Order of two Bloch levels at R in a simple cubic lattice with space group Pn3̄

A particle in the infinite continuum has H = −∇² + V, with

V = −4 C₁ + 0.4 C₂
C₁ = cos x cos y cos z
C₂ = cos(3x + y) − cos(3x − y) + cyclic

Lengths are in units of a/2π and energies of (2πħ/a)²/2m, for a cube of side a. Reciprocal vectors G = (h, j, l) have integer entries, and |G|² = h² + j² + l².

At Bloch vector k = (1/2, 1/2, 1/2), sector A is even under (x, y, z) → (−x + π, −y + π, z), and odd under (−z, x + π, y + π). Sector B is even under (−x, y + π, z + π) and (z, x, y). Bound their lowest levels, E_A and E_B, and Δ = E_B − E_A. “+ cyclic” adds the two images, under x → y → z → x, of all the terms before it in its sum.

Bounds are rounded outwards (lower ones down, upper ones up), and each term in a sum's upper bound is rounded up. Percentages, and bounds on Δ for this V, come from the printed numbers.

Term by term V ≥ −(4×1 + 0.4×6) = −6.4, and subdividing the cell proves V ≥ v = −4.05.

Sector A has symmetrized waves of kinetic energy 0.75, 2.75, 4.75, …, of which eight are needed.

function | kinetic energy t | mean square
f₁ = sin(x/2 + y/2) cos(z/2) + cos(x/2 − y/2) sin(z/2) | 0.75 | 1/2
f₂ = sin(3x/2 + y/2 + z/2) − sin(3x/2 + y/2 − z/2) − sin(3x/2 − y/2 + z/2) − sin(3x/2 − y/2 − z/2) + cyclic | 2.75 | 6
f₃ = sin(3x/2 + 3y/2 + z/2) + sin(3x/2 + 3y/2 − z/2) − sin(3x/2 − 3y/2 + z/2) + sin(3x/2 − 3y/2 − z/2) + cyclic | 4.75 | 6
f₄ = sin(5x/2 + y/2 + z/2) + sin(5x/2 + y/2 − z/2) + sin(5x/2 − y/2 + z/2) − sin(5x/2 − y/2 − z/2) + cyclic | 6.75 | 6
f₅ = sin(3x/2 + 3y/2) cos(3z/2) + cos(3x/2 − 3y/2) sin(3z/2) | 6.75 | 1/2
f₆ = sin(5x/2 + 3y/2 + z/2) − sin(5x/2 + 3y/2 − z/2) + sin(5x/2 − 3y/2 + z/2) + sin(5x/2 − 3y/2 − z/2) + cyclic | 8.75 | 6
f₇ = sin(7x/2 + y/2 + z/2) − sin(7x/2 + y/2 − z/2) − sin(7x/2 − y/2 + z/2) − sin(7x/2 − y/2 − z/2) + cyclic | 12.75 | 6
f₈ = sin(7x/2 + 3y/2 + z/2) + sin(7x/2 + 3y/2 − z/2) − sin(7x/2 − 3y/2 + z/2) + sin(7x/2 − 3y/2 − z/2) + cyclic | 14.75 | 6

C₁f₁ = −(1/8) f₁ − (1/16) f₂ + (1/16) f₃ + (1/8) f₅
C₂f₁ = −(1/4) f₄ + (1/4) f₆ + (1/4) f₇ + (1/4) f₈
Vf₁ = 0.5 f₁ + 0.25 f₂ − 0.25 f₃ − 0.1 f₄ − 0.5 f₅ + 0.1 f₆ + 0.1 f₇ + 0.1 f₈

So f₁ has energy θ = 0.75 + 0.5 = 1.25, and squared couplings (after normalization) w₂ = 0.25²×12 = 0.75, w₃ = 0.25²×12 = 0.75, w₄ = 0.1²×12 = 0.12, w₅ = 0.5² = 0.25, w₆ = 0.1²×12 = 0.12, w₇ = 0.1²×12 = 0.12 and w₈ = 0.1²×12 = 0.12. W = V − v is nonnegative with mean 4.55 in f₁, so Cauchy–Schwarz gives W ≥ |Wf₁⟩⟨Wf₁|/⟨f₁, Wf₁⟩ (Aronszajn). This rank-one term lifts the lowest level of −∇² + v from −3.3 to at least E, for any E between that and the next level, −1.3, at which Σ w/(t + v − E) ≤ 4.55²/(E + 3.3) − 4.55. At E = −1.43 the left side is 0.75/0.13 + 0.75/2.13 + 0.37/4.13 + 0.12/6.13 + 0.12/10.13 + 0.12/12.13 ≤ 5.770 + 0.353 + 0.090 + 0.020 + 0.012 + 0.010 = 6.255 and the right is at least 6.52, so E_A ≥ −1.43. V averages 1.2 in f₂, so f₁ + u f₂ has energy (1.25 + 6 u + 47.4 u²)/(1 + 12 u²), and u = −0.085 gives E_A ≤ 1.00.

Sector B starts at t = 0.75, 2.75, 4.75, …, of which eight are needed.

function | t | mean square
g₁ = sin(x/2 + y/2) sin(z/2) + cos(x/2 − y/2) cos(z/2) | 0.75 | 1/2
g₂ = cos(3x/2 + y/2 + z/2) + cos(3x/2 + y/2 − z/2) + cos(3x/2 − y/2 + z/2) − cos(3x/2 − y/2 − z/2) + cyclic | 2.75 | 6
g₃ = cos(3x/2 + 3y/2 + z/2) − cos(3x/2 + 3y/2 − z/2) + cos(3x/2 − 3y/2 + z/2) + cos(3x/2 − 3y/2 − z/2) + cyclic | 4.75 | 6
g₄ = cos(5x/2 + y/2 + z/2) − cos(5x/2 + y/2 − z/2) − cos(5x/2 − y/2 + z/2) − cos(5x/2 − y/2 − z/2) + cyclic | 6.75 | 6
g₅ = sin(3x/2 + 3y/2) sin(3z/2) + cos(3x/2 − 3y/2) cos(3z/2) | 6.75 | 1/2
g₆ = cos(5x/2 + 3y/2 + z/2) + cos(5x/2 + 3y/2 − z/2) − cos(5x/2 − 3y/2 + z/2) + cos(5x/2 − 3y/2 − z/2) + cyclic | 8.75 | 6
g₇ = cos(7x/2 + y/2 + z/2) + cos(7x/2 + y/2 − z/2) + cos(7x/2 − y/2 + z/2) − cos(7x/2 − y/2 − z/2) + cyclic | 12.75 | 6
g₈ = cos(7x/2 + 3y/2 + z/2) − cos(7x/2 + 3y/2 − z/2) + cos(7x/2 − 3y/2 + z/2) + cos(7x/2 − 3y/2 − z/2) + cyclic | 14.75 | 6

C₁g₁ = (1/8) g₁ + (1/16) g₂ + (1/16) g₃ + (1/8) g₅
C₂g₁ = (1/4) g₄ + (1/4) g₆ + (1/4) g₇ − (1/4) g₈
Vg₁ = −0.5 g₁ − 0.25 g₂ − 0.25 g₃ + 0.1 g₄ − 0.5 g₅ + 0.1 g₆ + 0.1 g₇ − 0.1 g₈

Here θ = 0.75 − 0.5 = 0.25, and w₂ = 0.25²×12 = 0.75, w₃ = 0.25²×12 = 0.75, w₄ = 0.1²×12 = 0.12, w₅ = 0.5² = 0.25, w₆ = 0.1²×12 = 0.12, w₇ = 0.1²×12 = 0.12 and w₈ = 0.1²×12 = 0.12. Now W has mean 3.55, and E = −1.54 lies between −3.3 and −1.3. The sum is 0.75/0.24 + 0.75/2.24 + 0.37/4.24 + 0.12/6.24 + 0.12/10.24 + 0.12/12.24 ≤ 3.125 + 0.335 + 0.088 + 0.020 + 0.012 + 0.010 = 3.590, against 3.55²/1.76 − 3.55 ≥ 3.61, so E_B ≥ −1.54. V averages −0.8 in g₂, so g₁ + u g₂ has energy (0.25 − 6 u + 23.4 u²)/(1 + 12 u²), and u = 0.12 gives E_B ≤ −0.11.

So far −2.54 ≤ Δ ≤ 1.32, which leaves the order open. Now let P project on a sector's n functions of least kinetic energy, listed above or not. Ritz's upper bound ignores the rest. Schur's lower bound keeps the couplings to them, but lowers V to −4.05 among them. Aronszajn's lowers W = V + 4.05 ≥ 0 to WP(PWP)⁻¹PW, and also bounds the second level, which Temple's inequality needs.

sector | n | Ritz (upper) | Schur | Aronszajn | Temple | (upper − best lower)/splitting | time
A | 1 | 1.25 | −1.62 | −1.43 | no bound | 236% | 4 ms
A | 3 | 0.86 | 0.43 | 0.50 | 0.20 | 32% | 4 ms
A | 7 | 0.696 | 0.651 | 0.653 | 0.576 | 3.8% | 4 ms
A | 17 | 0.6661 | 0.6648 | 0.6649 | 0.6588 | 0.11% | 4 ms
A | 40 | 0.6650639 | 0.6650544 | 0.6650545 | 0.6649525 | 0.00083% | 6 ms
B | 1 | 0.25 | −1.78 | −1.54 | no bound | 158% | 4 ms
B | 3 | −0.33 | −0.59 | −0.55 | −0.78 | 19% | 4 ms
B | 7 | −0.448 | −0.477 | −0.476 | −0.567 | 2.5% | 4 ms
B | 17 | −0.4691 | −0.4703 | −0.4703 | −0.4779 | 0.11% | 5 ms
B | 40 | −0.4700751 | −0.4700823 | −0.4700822 | −0.4701821 | 0.00063% | 8 ms

Hence −1.1351461 ≤ Δ ≤ −1.1351296, and B is lower. Among all the levels at this k (uncertified), E_A is band 5 and E_B is band 1.

First-order perturbation theory gives Δ = −1. Second order gives 1.25 − 0.75/2 − 0.75/4 − 0.37/6 − 0.12/8 − 0.12/12 − 0.12/14 ≈ 0.592 for A, which is provably too low, by about 6.4% of |Δ|. For B it gives 0.25 − 0.75/2 − 0.75/4 − 0.37/6 − 0.12/8 − 0.12/12 − 0.12/14 ≈ −0.408, which is provably too high, by about 5.5% of |Δ|.

By Hellmann–Feynman, ⟨C⟩ is a level's slope in that term's amplitude. The means in the converged states are uncertified, and the last column is proved.

term | mean in f₁ | in state A | in g₁ | in state B | Δ without the term
C₁ | −1/8 | 0.12 | 1/8 | 0.45 | [−0.000001, 0.000001]
C₂ | 0 | −0.42 | 0 | −0.18 | [−1.21, −1.20]